Si–H stretches of (chlorodifluoromethyl)silane with 2 quanta

In (chlorodifluoromethyl)silane (SMILES FC(F)([SiH3])Cl), take 3 Si–H bonds that share their Si atom, and no other motion. With Δrᵢ a bond's extension and Morse parameters a = 1.46 Å⁻¹, let xᵢ = aᵢΔrᵢ ∈ ℝ, pᵢ = −i∂/∂xᵢ and yᵢ = 1 − exp(−xᵢ). Masses, angles and B3LYP/def2-SVP force constants, rounded, give in cm⁻¹

H = 36.9(p₁² + p₂² + p₃²) − 0.95p₁p₂ − 0.92(p₁p₃ + p₂p₃) + 35000(y₁² + y₂²) + 34500y₃² + 510y₁y₂ + 500(y₁y₃ + y₂y₃).

With eigenvalues E₀ ≤ E₁ ≤ … counted by multiplicity, enclose the cluster E₄ to E₉, in which the bonds share 2 quanta. All claims are about this model, not about experiment.

Bounds, including derived ones and the highest Ritz value, are rounded outwards (lower ones down, upper ones up), and the fraction paid for each cross term is rounded up. Percentages come from the printed numbers.

Uncoupled, the Morse levels are 2272.884(v + ½) − 36.9(v + ½)² for bonds 1, 2 and 2256.590(v + ½) − 36.9(v + ½)² for bond 3. In products of those states the cluster's diagonal energies are 7699.3 for |200⟩, |020⟩; 7773.7 for |110⟩; 7757.4 for |101⟩, |011⟩; 7666.7 for |002⟩. Moving one quantum gives elements such as ⟨200|H|110⟩ = −8.3, ⟨200|H|101⟩ = −7.8, ⟨110|H|101⟩ = −5.7 and ⟨101|H|011⟩ = −6.0; for harmonic bonds 1 and 2 with a single quantum it would be −0.475·30.80 + 255/30.80 = −6.4, where 30.80 is √(35000/36.9). The eigenvalues of this block are the usual local-mode estimate, and are not bounds.

To count levels, pay for each cross term out of its two squares (2|ab| ≤ a² + b²). That leaves 0.974 of the pᵢ² terms and 0.984 of the yᵢ² terms, so H is at least a sum of Morse oscillators with levels 2225.124(v + ½) − 35.9406(v + ½)² for bonds 1, 2 and 2209.173(v + ½) − 35.9406(v + ½)² for bond 3. It gives E₄ ≥ 7505.4, which is 159 too low. But it has just 10 states with at most 2 quanta, and the lowest of the others, |003⟩, proves E₁₀ ≥ 9498.9.

That is 1721 above the highest Ritz value in those 10 products, 7777.44, so Temple's inequality, with that Ritz vector's variance, gives E₉ ≥ 7775.65. For the other levels it would divide by spacings inside the cluster. Lehmann's method needs only the outer gap: if (H − λ)(H − 9498.9) is negative on a j-dimensional space, then E_(10−j) > λ. The table gives the distance between Lehmann's and Ritz's bounds before rounding (but with their floating-point margins), for three levels and for the widest in the cluster, which is also given relative to the cluster's spread of 112.

quanta in the basis | functions | E₀ | E₄ | E₉ | widest | widest/spread | time
≤ 2 | 10 | 0.016 | 2.0 | 1.8 | 2.7 | 2.4% | 50 ms
≤ 4 | 35 | 7.4×10⁻⁵ | 0.19 | 0.16 | 0.23 | 0.21% | 80 ms
≤ 6 | 84 | 7.5×10⁻⁷ | 0.0016 | 0.0015 | 0.0017 | 0.0015% | 100 ms
≤ 8 | 165 | 1.1×10⁻⁷ | 2.6×10⁻⁵ | 2.0×10⁻⁵ | 2.6×10⁻⁵ | 2.3×10⁻⁵% | 500 ms

The best enclosures are 3373.56997 ≤ E₀ ≤ 3373.56998 and the following. The last column is the Ritz state's weight on products with all quanta in one bond, uncertified.

level | enclosure | block's eigenvalue | which is | weight
E₄ | [7664.42456, 7664.42459] | 7665.254 | too high | 0.98
E₅ | [7695.10026, 7695.10029] | 7695.999 | too high | 0.95
E₆ | [7697.77970, 7697.77974] | 7698.591 | too high | 0.98
E₇ | [7751.43802, 7751.43806] | 7752.255 | too high | 0.05
E₈ | [7763.72741, 7763.72744] | 7764.358 | too high | 0.01
E₉ | [7776.72718, 7776.72721] | 7777.393 | too high | 0.01

The same calculation encloses the lower clusters. The lowest 3 levels of a cluster span [26.999, 27.000] with 1 quantum and [33.355, 33.356] with 2. So for these Si–H bonds the span provably grows from 1 to 2 quanta.

Gaps and ratios use the printed bounds unless stated. Intermediate decimals and uncertified values are each rounded from full precision.